Rabi model: lowest level of a sector

A doublet (σz = ±1, σ₊ = σ₋† = |↑⟩⟨↓|) couples to an untruncated oscillator a. In units of a's quantum,
H = a†a + 1.5σz + 0.8(a + a†)(σ₊ + σ₋).
Enclose the lowest energy E among the states that H connects to |0,↓⟩ (no quanta).

Bounds are rounded outwards (lower ones down, upper ones up). Gaps, misses and percentage errors come from the printed numbers.

aσ₊ annihilates |0,↓⟩, and a†σ₊ and a†σ₋ alternately generate |0,↓⟩, |1,↑⟩, |2,↓⟩, |3,↑⟩, |4,↓⟩, …. In this chain d(n) = ⟨n|H|n⟩ and β(n) = ⟨n−1|H|n⟩², counting sites from 0.
|2j,↓⟩: d(2j) = 2j − 1.5, β(2j) = 0.64(2j).
|2j+1,↑⟩: d(2j+1) = (2j+1) + 1.5 = 2j + 2.5, β(2j+1) = 0.64(2j+1).
Thus d = −1.5, 2.5, 0.5, 4.5, 2.5, 6.5, 4.5, 8.5, … and β = 0, 0.64, 1.28, 1.92, 2.56, 3.2, 3.84, 4.48, ….

For any weight q > 0, a link can lower the energy by at most qψ(n)² + (β/q)ψ(n−1)², by a completed square. So H ≥ diag R, with R(n) = d(n) − q(n) − β(n+1)/q(n+1) and q(0) = 0. The weights q(2j) = 2j and q(2j+1) = 2j+1 give
R(2j) = 2j − 1.5 − 2j − 0.64 = −2.14,
R(2j+1) = 2j + 2.5 − (2j+1) − 0.64 = 0.86.
So R = −2.14, 0.86, −2.14, 0.86, −2.14, … and E ≥ R(0) = −2.14.

Now keep sites 0 to 4 exact. For the tail, q(2j) = 0.8(2j) and q(2j+1) = 0.8(2j+1) give
R(2j) = 2j − 1.5 − 0.8(2j) − 0.8 = 0.4j − 2.3,
R(2j+1) = 2j + 2.5 − 0.8(2j+1) − 0.8 = 0.4j + 0.9.
Beyond site 4, R(n) ≥ R(6) = −1.1 ≥ x = −1.6838, so there the pivots of H − x, eliminated inwards by p(n) = d(n) − x − β(n+1)/p(n+1), are at least q(n). From q(5) = 4, rounding down:
p(4): 4.1838 − 3.2/4 → 3.3838
p(3): 6.1838 − 2.56/3.3838 → 5.4272
p(2): 2.1838 − 1.92/5.4272 → 1.83
p(1): 4.1838 − 1.28/1.83 → 3.4843
p(0): 0.1838 − 0.64/3.4843 → 0.0001
All are positive, so E ≥ −1.6838. The state ψ = (200, −46, 28, −7, 3) has Σψ² = 42958 and Σdψ² = −60000 + 5290 + 392 + 220.5 + 22.5 = −54075, and the links subtract 2(9200√0.64 + 1288√1.28 + 196√1.92 + 21√2.56) ≥ 18244.7, so ⟨H⟩ ≤ (−54075 − 18244.7)/42958 ≤ −1.6834.

The coupling lowers the level by S = d(0) − E ≈ 0.184. Each row is a separate certificate, whose pivots keep more digits than the worked ones.
last site kept | lower (pivots) | upper (chain cut there) | gap/S | time
1 | −1.90 (tail) | −1.65 | 1.4 | 3 ms
2 | −1.696 | −1.678 | 0.098 | 3 ms
3 | −1.68375 | −1.68289 | 0.0047 | 3 ms
4 | −1.68369 | −1.68351 | 9.8e-4 | 3 ms
6 | −1.6835965 | −1.6835953 | 6.5e-6 | 3 ms
7 | −1.683595959 | −1.683595904 | 3.0e-7 | 4 ms
(tail): set by the least R further out.

The bound −2.14 misses by 248% of S, of which 33% is ⟨R⟩ − R(0) and 67% the dropped squares. Uncertified, ⟨a†a⟩ ≈ 0.0908 and ⟨σz⟩ ≈ −0.900.

Second-order perturbation theory about site 0 gives −1.5 − 0.64/4 ≈ −1.6600, which is too high by 13% of S. Fourth order adds (0.64/4²)(0.64/4 − 1.28/2) ≈ −0.0192, and the sum, −1.6792, is too high by 2.4% of S. Without the odd links (rotating-wave approximation) the lowest level is the unpaired |0,↓⟩, at −1.5, which is too high by 100% of S.

With the couplings scaled by λ, new round weights, and the miss and S taken from each row's upper bound:
λ | bound from the least R | E | its miss/S
0.25 | −1.5400 | [−1.5101, −1.5100] | 300%
0.5 | −1.6600 | [−1.5413, −1.5412] | 288%
1.5 | −2.940 | [−2.022, −2.021] | 176%
2 | −4.06 | [−2.83, −2.82] | 94%
3 | −7.26 | [−5.87, −5.86] | 32%